Local-energy lower bounds in the M = 0⁺ sector of charges −3, −1, +4 with masses 2, 1, 2 in a plane

Particles 1, 2 and 3 have charges −3, −1, +4 and masses 2, 1, 2, and move in a continuous plane, with 1/r potentials. With ħ = 1,
H = p₁²/4 + p₂²/2 + p₃²/4 − 12/r₁ − 4/r₂ + 3/r₁₂,
where r₁ and r₂ are measured from particle 3 and p₃ = −p₁ − p₂.
The M = 0⁺ sector has angular momentum 0 and even parity under reflection. Its continuum starts at E∞ = −288, the 1s energy of the pair (1, 3), whose reduced mass is 1. Bound the bottom E₁ of its spectrum from below without knowing any higher level, with gaps relative to the binding energy B = E∞ − E₁.

Bounds and the final range are rounded outwards (lower ends down, upper ends up). Gaps come from the printed numbers.

Barta's inequality. Take φ = exp(−S), which needn't be normalizable. Writing ψ = φf gives ⟨H⟩ = ∫ |φ|² Σᵢ|∇ᵢf|²/(2mᵢ) + ⟨Hφ/φ⟩, so E₁ is at least the infimum of the local energy Hφ/φ = V + Σᵢ(ΔᵢS − |∇ᵢS|²)/(2mᵢ). The poles of the potential V cancel if S's slope in each distance is exactly that pair's reduced mass times its attraction, divided by ½ (in a plane), here 1 × 12/0.5, (2/3) × 4/0.5 and −(2/3) × 3/0.5. That gives S₀ = 24r₁ + (16/3)r₂ − 4r₁₂ and, with θᵢ the angle at particle i,
Hφ/φ = −964/3 + 48 cos θ₁ + (64/3) cos θ₂ − 64 cos θ₃.
This is least on a straight line, since a stationary triangle would need all three cosines' coefficients to share a strict sign. With particle 1, 2 or 3 in the middle it is −412, −1076/3 or −188, so E₁ ≥ −412. Dropping the repulsion and p₃² gives −608, which is worse. From above, 111 Hylleraas terms give E₁ ≤ −289.779, which sets the scale B ≈ 1.779.

Cubic corrections. Take S = S₀ + P/(ℓ² + r₁² + r₂²) with ℓ = 0.07, where the cubic P leaves those slopes unchanged wherever two particles meet. Hφ/φ is concave in P, so the best P solves a convex problem. Its terms were dropped one at a time, always the one least missed on a sample of triangles. The table admits them in the reverse order, and gives the best bound so far:
term added | E₁ ≥ | gap/B
r₁₂² | −412 | 69
r₂(r₁² − r₁₂²) | −380.1 | 51
r₁³ | −345.9 | 32
[r₁r₂(r₁ + r₂ − r₁₂) + r₁₂(r₁² + r₂²)/2] | −331.8 | 24
r₁(r₂² − r₁₂²) | −329.6 | 22
r₁₂³ | −326.3 | 21
r₂³ | −321 | 18
r₁² | −316.3 | 15
r₂² | −314.4 | 14
r₁₂(r₁² − r₂²) | −313.9 | 14
With all the terms, ℓ = 0.03 gives −323.4, ℓ = 0.2 gives −324.5 and ℓ = 0.5 gives −353.3.

Certificates. Clearing denominators turns Hφ/φ − E into a polynomial of degree 11, and its Bernstein coefficients are checked to be nonnegative on boxes of size and shape that cover all triangles, however large. With P's coefficients rounded, which can cost a little,
P = 0.29r₁₂² − 2.3r₂(r₁² − r₁₂²) proves E₁ ≥ −380.6;
P = 0.16r₁₂² − 4r₁³ − 2r₂(r₁² − r₁₂²) + [r₁r₂(r₁ + r₂ − r₁₂) + r₁₂(r₁² + r₂²)/2] proves E₁ ≥ −333.5;
P = 0.157r₁² + 0.116r₁₂² − 6.74r₁³ − 1.06r₂³ − 1.33r₁₂³ − 2.87r₁(r₂² − r₁₂²) − 3.85r₂(r₁² − r₁₂²) + 4.85[r₁r₂(r₁ + r₂ − r₁₂) + r₁₂(r₁² + r₂²)/2] proves E₁ ≥ −316.6. On a few triangles, the local energy of S₀ compares as follows with that for the last P, whose three parts use the unrounded slopes:
r₁, r₂, r₁₂ | Hφ/φ for S₀ | S's three slopes | V | terms linear in S | quadratic term | Hφ/φ
0.02, 0.04, 0.04 | −307 | 24.1, 5.73, −0.989 | −625 | 701 | −325 | −249
0.02, 0.1, 0.08 | −412 | 24.0, 4.43, 1.18 | −603 | 648 | −348 | −303
0.04, 0.02, 0.02 | −359 | 21.9, 5.78, −2.31 | −350 | 418 | −320 | −252
0.04, 0.06, 0.08 | −254 | 22.4, 5.77, 0.883 | −329 | 312 | −273 | −290
0.06, 0.08, 0.1 | −275 | 20.8, 5.59, 1.39 | −220 | 187 | −256 | −289
0.08, 0.1, 0.02 | −412 | 21.1, 6.22, −2.66 | −40 | 95 | −334 | −279
0.1, 0.04, 0.08 | −325 | 17.5, 6.95, 0.383 | −183 | 244 | −232 | −171
0.12, 0.16, 0.2 | −275 | 18.7, 5.41, 2.12 | −110 | 77 | −222 | −255

What holds the cubic bound down at ℓ = 0.07. The dual optimum (uncertified) is a distribution over the triangles where Hφ/φ is least. Each row merges nearby triangles and shows the heaviest:
weight | r₁, r₂, r₁₂
45% | 0.042, 0.115, 0.141
15% | infinitely large, as 1.00 : 1.00 : ≈ 0 (flat)
15% | infinitely large, as ≈ 0 : 1.00 : 1.00 (flat)
11% | 0.0278, 0.0278, ≈ 0 (flat)
11% | 0.0149, 0.0884, 0.0735 (flat)
3% | 0.0403, ≈ 0, 0.0403 (flat)
< 1% | all others

Higher degrees. Take S = S₀ + P/(ℓ² + r₁² + r₂²)ⁿ, with P of degree 2n + 1 and ℓ from a coarse scan:
n | coefficients | ℓ | E₁ ≥ | gap/B | seconds
1 | 10 | 0.07 | −313.9 | 14 | 2
2 | 40 | 0.07 | −291.79 | 1.1 | 10
3 | 98 | 0.07 | −290.138 | 0.20 | 50
So −290.138 ≤ E₁ ≤ −289.779. The binding energy lies between 1.779 and 2.138.